Proving the ground-state spin of a wheel with 6 spokes as the repulsion varies

The seven sites have one orbital each, and the 12 bonds are 1–2–…–7, 1–6, 1–7, 2–7, 3–7, 4–7 and 5–7. The Hamiltonian is H = −t Σ hᵢⱼ + Σ εᵢnᵢ + U Σ nᵢ↑nᵢ↓, where hᵢⱼ = Σσ (c†ᵢσ cⱼσ + h.c.) hops along a bond. Here t = −1, so energies are in units of |t|. The site energy εᵢ is −3 on site 7, and 0 elsewhere.

E(S) is the finite model's lowest energy with six electrons and total spin S. Which spin is lowest at each point of 4 ≤ U ≤ 12?

Lower bounds are rounded down, intervals where the spin is proved are rounded inwards, and those that contain a crossing outwards. Percentages come from the printed intervals.

The one-electron levels are −4, −2, −1 (twice), 1 (twice) and 3, so six free electrons leave an open shell, with two in the two orbitals at −1. Values on a grid prove nothing in between, but each E is a minimum of functions linear in U, and so is concave. It therefore lies above the chord through any two lower bounds, between their points, and below the straight line ⟨H(U)⟩ of any one trial state, whose slope is that state's number of doubly occupied sites. The lower bounds below come from verified Cholesky factorizations (the numbers of multiplets are 490 for S = 0 and 588 for S = 1; 1 s in all), and the lines from the lowest state at each point, rounded upwards.

U | E(0) ≥ | line above E(0) | E(1) ≥ | line above E(1) | other spins ≥
4 | −9.4620 | −12.4995 + 0.7594U | −9.6901 | −12.9001 + 0.8026U | −8.1394
6 | −8.2997 | −10.873 + 0.429U | −8.3760 | −11.4809 + 0.5175U | −7.2550
6.9 | −7.9582 | −10.2711 + 0.3353U | −7.9598 | −10.7934 + 0.4107U | −6.9938
7 | −7.9251 | −10.2115 + 0.3267U | −7.9192 | −10.7196 + 0.4001U | −6.9693
8 | −7.6358 | −9.6848 + 0.2562U | −7.5673 | −10.0312 + 0.3081U | −6.7646
9.5 | −7.3079 | −9.0812 + 0.1867U | −7.1829 | −9.1951 + 0.2119U | −6.5602
12 | −6.9324 | −8.3823 + 0.1209U | −6.7778 | −8.2548 + 0.1231U | −6.3663

The lines above E(0) from U = 9.5 and 12 meet at U ≈ 10.62158, at a height of −7.0982. The nearest rival chord, under E(1), is at −7.0012 there and clears both ends too, so S = 0 on that whole interval. Between U = 6.9 and 7, the chord under E(0) minus the line −10.7934 + 0.4107U above E(1) goes from 0.00137 to −0.0066, which gives S = 1 from 6.9 up to 6.917. Between U = 7 and 6.9, the chord under E(1) minus the line −10.2115 + 0.3267U above E(0) goes from 0.0054 to −0.00253, which gives S = 0 from 7 down to 6.932. The points were chosen one at a time, each near the middle of a long stretch that was still open. Using every interval's chords and the lines from its two ends, they decide this much:

point added | proved | share of the range left open
4 and 12 | S = 1 on (4, 4.46); S = 0 on (11.37, 12) | 86%
8 | S = 1 on (4, 4.65); S = 0 on (7.76, 9.15) and (10, 12) | 50%
6 | S = 1 on (4, 6.41); S = 0 on (7.55, 9.15) and (10, 12) | 25%
7 | S = 1 on (4, 6.75); S = 0 on (6.96, 9.15) and (10, 12) | 13%
9.5 | S = 1 on (4, 6.75); S = 0 on (6.96, 12) | 2.6%
6.9 | S = 1 on (4, 6.917); S = 0 on (6.932, 12) | 0.19%

The triplet and the singlet cross somewhere in 6.917 ≤ U ≤ 6.932. At U = 6.9 their lines' slopes are 0.4107 and 0.3353, so raising U favours the singlet.